Rabi model: lowest level of a sector

A doublet (σz = ±1, σ₊ = σ₋† = |↑⟩⟨↓|) couples to an untruncated oscillator a. In units of a's quantum,
H = a†a + 1.5σz + 0.2(a + a†)(σ₊ + σ₋).
Enclose the lowest energy E among the states that H connects to |0,↓⟩ (no quanta).

Bounds and percentage ranges are rounded outwards (lower ends down, upper ends up). Gaps, misses and percentage errors come from the printed numbers.

aσ₊ annihilates |0,↓⟩, and a†σ₊ and a†σ₋ alternately generate |0,↓⟩, |1,↑⟩, |2,↓⟩, |3,↑⟩, |4,↓⟩, …. In this chain d(n) = ⟨n|H|n⟩ and β(n) = ⟨n−1|H|n⟩², counting sites from 0.
|2j,↓⟩: d(2j) = 2j − 1.5, β(2j) = 0.04(2j).
|2j+1,↑⟩: d(2j+1) = (2j+1) + 1.5 = 2j + 2.5, β(2j+1) = 0.04(2j+1).
Thus d = −1.5, 2.5, 0.5, 4.5, 2.5, 6.5, 4.5, 8.5, … and β = 0, 0.04, 0.08, 0.12, 0.16, 0.2, 0.24, 0.28, ….

For any weight q > 0, a link can lower the energy by at most qψ(n)² + (β/q)ψ(n−1)², by a completed square. So H ≥ diag R, with R(n) = d(n) − q(n) − β(n+1)/q(n+1) and q(0) = 0. The weights q(2j) = 2j and q(2j+1) = 2j+1 give
R(2j) = 2j − 1.5 − 2j − 0.04 = −1.54,
R(2j+1) = 2j + 2.5 − (2j+1) − 0.04 = 1.46.
So R = −1.54, 1.46, −1.54, 1.46, −1.54, … and E ≥ R(0) = −1.54.

Now keep sites 0 to 3 exact. For the tail, q(2j) = 0.8(2j) and q(2j+1) = 0.8(2j+1) give
R(2j) = 2j − 1.5 − 0.8(2j) − 0.05 = 0.4j − 1.55,
R(2j+1) = 2j + 2.5 − 0.8(2j+1) − 0.05 = 0.4j + 1.65.
Beyond site 3, R(n) ≥ R(4) = −0.75 ≥ x = −1.5102, so there the pivots of H − x, eliminated inwards by p(n) = d(n) − x − β(n+1)/p(n+1), are at least q(n). From q(4) = 3.2, rounding down:
p(3): 6.0102 − 0.16/3.2 → 5.9602
p(2): 2.0102 − 0.12/5.9602 → 1.99
p(1): 4.0102 − 0.08/1.99 → 3.9699
p(0): 0.0102 − 0.04/3.9699 → 0.0001
All are positive, so E ≥ −1.5102. The state ψ = (20, −1) has Σψ² = 401 and Σdψ² = −600 + 2.5 = −597.5, and the links subtract 2(20√0.04) ≥ 8, so ⟨H⟩ ≤ (−597.5 − 8)/401 ≤ −1.5099.

The coupling lowers the level by S = d(0) − E ≈ 0.0101. Each row is a separate certificate, whose pivots keep more digits than the worked ones.
last site kept | lower (pivots) | upper (chain cut there) | gap/S | time
1 | −1.51011 | −1.50997 | 0.014 | 3 ms
2 | −1.5100775 | −1.5100748 | 2.7e-4 | 3 ms
3 | −1.5100758873 | −1.5100758787 | 8.5e-7 | 3 ms

The bound −1.54 misses by 296% of S, of which 25% is ⟨R⟩ − R(0) and 75% the dropped squares. Uncertified, ⟨a†a⟩ ≈ 0.00263 and ⟨σz⟩ ≈ −0.995.

Second-order perturbation theory about site 0 gives −1.5 − 0.04/4 ≈ −1.510000, which is too high by 0.75% of S. Fourth order adds (0.04/4²)(0.04/4 − 0.08/2) ≈ −0.000075, and the sum, −1.510075, is too high by 0.0087% to 0.0088% of S. Without the odd links (rotating-wave approximation) the lowest level is the unpaired |0,↓⟩, at −1.5, which is too high by 100% of S.

With the couplings scaled by λ, new round weights, and the miss and S taken from each row's upper bound:
λ | bound from the least R | E | its miss/S
0.25 | −1.502500 | [−1.500626, −1.500625] | 300%
0.5 | −1.51000 | [−1.50251, −1.50250] | 300%
1.5 | −1.5900 | [−1.5229, −1.5228] | 295%
2 | −1.6600 | [−1.5413, −1.5412] | 288%
3 | −1.8600 | [−1.5968, −1.5967] | 272%